Weighted clusters for the spin-1/2 J–Q model on the J₁–J₂–J₃ triangular lattice, J = (1, 0.3, 0.4), Q = 5

Spins 1/2 sit on the infinite J₁–J₂–J₃ triangular lattice. Its 2D cell has one site (A), and A(1,0) is A shifted by (1,0) cells. Each cell's nine bonds form three symmetry classes:
class 1, J₁ = 1: A–A(1,0), A–A(0,1), A–A(1,−1) (first neighbours, making a connected net)
class 2, J₂ = 0.3: A–A(1,1), A–A(2,−1), A–A(1,−2) (second neighbours, making separate nets)
class 3, J₃ = 0.4: A–A(2,0), A–A(0,2), A–A(2,−2) (third neighbours, making separate nets)
H = Σ J Sᵢ·Sⱼ − Q Σ R counts each bond once, with Q = 5 and ħ = 1. Each cell has a term R on the rings A–A(0,1)–A(1,0)–A(1,−1), A–A(0,1)–A(1,1)–A(1,0) and A–A(1,−1)–A(2,−1)–A(1,0). On a ring 1–2–3–4, R = Π₁₂Π₃₄ + Π₁₄Π₂₃, with the singlet projector Πᵢⱼ = 1/4 − Sᵢ·Sⱼ. Bound the ground-state energy per site, e.

Bounds are rounded outwards (lower ones down, upper ones up), and a tiny safety margin can shift even round values. Gaps and percentages come from the printed numbers.

Let c₁, c₂, c₃ be the means of ⟨S·S⟩ over each class and r that of ⟨R⟩ over the rings. Then e = 3c₁ + 0.9 c₂ + 1.2 c₃ − 15r. One bond has S·S = −3/4, 1/4 at total spin 0, 1, with levels −0.75, 0.25 in class 1; −0.225, 0.075 in class 2; −0.3, 0.1 in class 3. R lies between 0 and 3/2. Term by term, e ≥ −3 × 0.75 − 3 × 0.225 − 3 × 0.3 − 3 × 7.5 = −26.3250.

Any state bounds e from above. These repeat a unit along the given cell vectors, perhaps with commuting or disjoint gates on top, so that interval arithmetic can evaluate them on the infinite lattice.
optimized unit | repeated by | e ≤
two unentangled spins | (1,0) (1,−2) | −5.025 + 10⁻⁶
one 14-site cluster | (4,−2) (1,3) | −7.2367
one 16-site cluster joined by three 4-site gates | (4,−4) (1,3) | −7.3842

For Anderson's cluster bound, spread one cell's total couplings, 3 for c₁, 0.9 for c₂, 1.2 for c₃ and −15 for r, over the matching terms in a cluster, to make an operator W. Averaged over its symmetry copies, ⟨W⟩ = e in the ground state, so e ≥ λ for its lowest eigenvalue λ. The weights can be tuned, and other terms added with weights that cancel over equivalent places, since neither changes that average. These are six of 50 clusters tried with tuned weights, each the best trade-off of bound and simplicity in its size range, except V, picked as a weaker contrast:
I, A with six of its 18 neighbours: A, A(1,0), A(−1,0), A(0,1), A(0,−1), A(1,−1), A(−1,1)
II, a 5-site simplex with four of its 28 neighbours: A, A(1,0), A(−1,0), A(0,−1), A(1,−1), A(0,1), A(−1,1), A(−1,−1), A(2,−1)
III, a 5-site simplex with six of its 30 neighbours: A, A(1,0), A(−1,0), A(0,1), A(0,−1), A(1,−1), A(−1,1), A(2,−1), A(−2,1), A(1,−2), A(−1,2)
IV, A with twelve of its 18 neighbours: A, A(1,0), A(−1,0), A(0,1), A(0,−1), A(1,−1), A(−1,1), A(1,1), A(−1,−1), A(2,−1), A(−2,1), A(1,−2), A(−1,2)
V, a tetrahedron with nine of its 30 neighbours: A, A(1,0), A(0,−1), A(−1,1), A(2,0), A(0,−2), A(−2,2), A(1,1), A(−1,−1), A(2,−1), A(−2,1), A(1,−2), A(−1,2)
VI, a tetrahedron with twelve of its 26 neighbours: A, A(1,0), A(0,1), A(1,1), A(2,−1), A(−1,2), A(−1,−1), A(2,2), A(2,0), A(1,−1), A(−1,1), A(0,2), A(−1,0), A(0,−1), A(2,1), A(1,2)

The table has certified lower bounds on e, with the number of free weights in brackets. The gap is from a row's best bound to the best trial state's energy, relative to 5.5092, that state's depth below the infinite-temperature energy −1.875.
cluster | sites | bonds by class | equal weights | tuned weights | added pair terms | added four-site terms | gap | seconds
I | 7 | 12+6+3 | −12.3321 | −9.9381 (1) | none free | none free | 46% | <0.1
II | 9 | 16+8+7 | −11.1180 | −9.3955 (17) | −9.3954 (18) | −9.0472 (132) | 30% | 4
III | 11 | 20+12+11 | −10.1481 | −9.1211 (13) | −9.1018 (14) | −8.8649 (142) | 27% | 9
IV | 13 | 24+18+15 | −9.0982 | −8.9281 (6) | none free | −8.7570 (52) | 25% | 7
V | 13 | 18+15+9 | −23.3324 | −12.8211 (7) | −12.7522 (10) | −12.1379 (83) | 86% | 22
VI | 16 | 33+21+20 | −9.9483 | −8.8005 (26) | −8.7523 (35) | not run | 25% | 39
On VI, tuned weights close 45% of the gap from −9.9483 and added pair terms 1.9%. The 11 sites of III beat the 13 of V by 3.273.

Number the sites of III from 1 to 11. Each row's terms share its weight evenly.
for | terms | equal weight | mean in a ground state of that W | tuned weight
c₁ | 1–2, 1–3, 1–4, 1–5 | 0.6 | −0.074 | 6.95
c₁ | 1–6, 1–7 | 0.3 | −0.364 | 3.48
c₁ | 2–4, 3–5 | 0.3 | −0.480 | 0.44
c₁ | 2–6, 3–7, 4–7, 5–6 | 0.6 | −0.156 | −2.06
c₁ | 2–8, 3–9, 4–11, 5–10 | 0.6 | −0.287 | −3.66
c₁ | 6–8, 6–10, 7–9, 7–11 | 0.6 | −0.149 | −2.15
c₂ | 1–8, 1–9, 1–10, 1–11 | 0.3 | 0.073 | −0.3
c₂ | 2–5, 3–4 | 0.15 | −0.043 | 0.35
c₂ | 2–7, 3–6, 4–6, 5–7 | 0.3 | 0.090 | 0.69
c₂ | 8–10, 9–11 | 0.15 | −0.237 | 0.16
c₃ | 2–3, 4–5 | 12/55 | 0.068 | −0.04
c₃ | 2–10, 3–11, 4–9, 5–8 | 24/55 | 0.116 | 1.02
c₃ | 2–11, 3–10, 4–8, 5–9 | 24/55 | 0.138 | 0.24
c₃ | 6–7 | 6/55 | 0.121 | −0.02
r | 1–4–2–6, 3–5–6–1, 3–7–1–5, 7–1–2–4 | −6 | 0.790 | −2.74
r | 3–7–4–1, 5–1–2–6 | −3 | 0.415 | −4.46
r | 1–6–8–2, 5–1–6–10, 7–11–4–1, 9–3–1–7 | −6 | 0.610 | −7.8
Equal weights let r be 0.415 on 3–7–4–1 but 0.790 on the equivalent 1–4–2–6. Tuning gives these two terms the weights −2.2 and −0.69, and both means become 0.581 in a mixture of the tuned W's lowest states. For total Sᶻ = 1/2, 3/2, 5/2, 7/2, 9/2, W's lowest levels are −9.1237, −9.1211, −9.1178, −7.1633, −4.6292, and no other sector goes below the least of them. With these rounded weights, interval Cholesky factorization proves W ≥ −9.1237, so e ≥ −9.1237. The table's −9.1211 comes from a separate certificate, with the weights tuned to seven decimals.

That optimum still tells apart operators that the lattice makes equivalent. Added terms equalize the set below.
added terms | mean beforehand | weight
S·S on 2–9, 3–8, 4–10, 5–11 | −0.017 | 0.433
S·S on 6–9, 6–11, 7–8, 7–10 | −0.083 | −0.433
The 17 earlier weights are now 7.393, 3.384, 0.191, −1.754, −3.99, −2.224, −0.335, 0.673, 0.476, 0.086, 0.48, 1.415, −0.347, −0.348, −2.839, −4.216, −7.945. With this rounding, W ≥ −9.1021, so e ≥ −9.1021, a gain of 0.0216. The table's −9.1018 comes from a separate certificate, with the weights tuned to seven decimals.

The best lower bound is the table's entry for VI with added pair terms, whose certificate isn't printed. So −8.7523 ≤ e ≤ −7.3842, which is 2.3592 to 3.7273 below the unentangled state's −5.025.
uncertified mean | optimum of cluster VI | best trial state | difference × coefficient in e
c₁ | −0.1850 | −0.1546 | 0.0912
c₂ | 0.0347 | −0.0226 | −0.0516
c₃ | 0.0891 | 0.1305 | 0.0497
r | 0.5557 | 0.4704 | 1.2795
The last column adds up to 1.3688, which differs from cluster VI's gap of 1.3681 owing to rounding.

Retuning cluster IV, without added terms, at other values of Q gives these bounds, beside its uncertified means:
Q | e ≥ | c₁ | c₂ | c₃ | r
2 | −3.8350 | −0.19 | 0.07 | 0.05 | 0.56
3 | −5.5291 | −0.19 | 0.06 | 0.07 | 0.57
4 | −7.2275 | −0.19 | 0.05 | 0.08 | 0.57
6 | −10.6300 | −0.19 | 0.04 | 0.10 | 0.57
7 | −12.3328 | −0.19 | 0.04 | 0.10 | 0.57
9 | −15.7394 | −0.19 | 0.04 | 0.10 | 0.57
Used as a trial state at another Q, the original ground state has energy e + (−3r)(Q − 5), which can't be below that row's bound. Since e ≤ −7.3842, Q = 9 gives r ≤ (−15.7394 + 7.3842)/(−12) ≤ 0.697 and Q = 2 gives r ≥ (−3.8350 + 7.3842)/9 ≥ 0.394.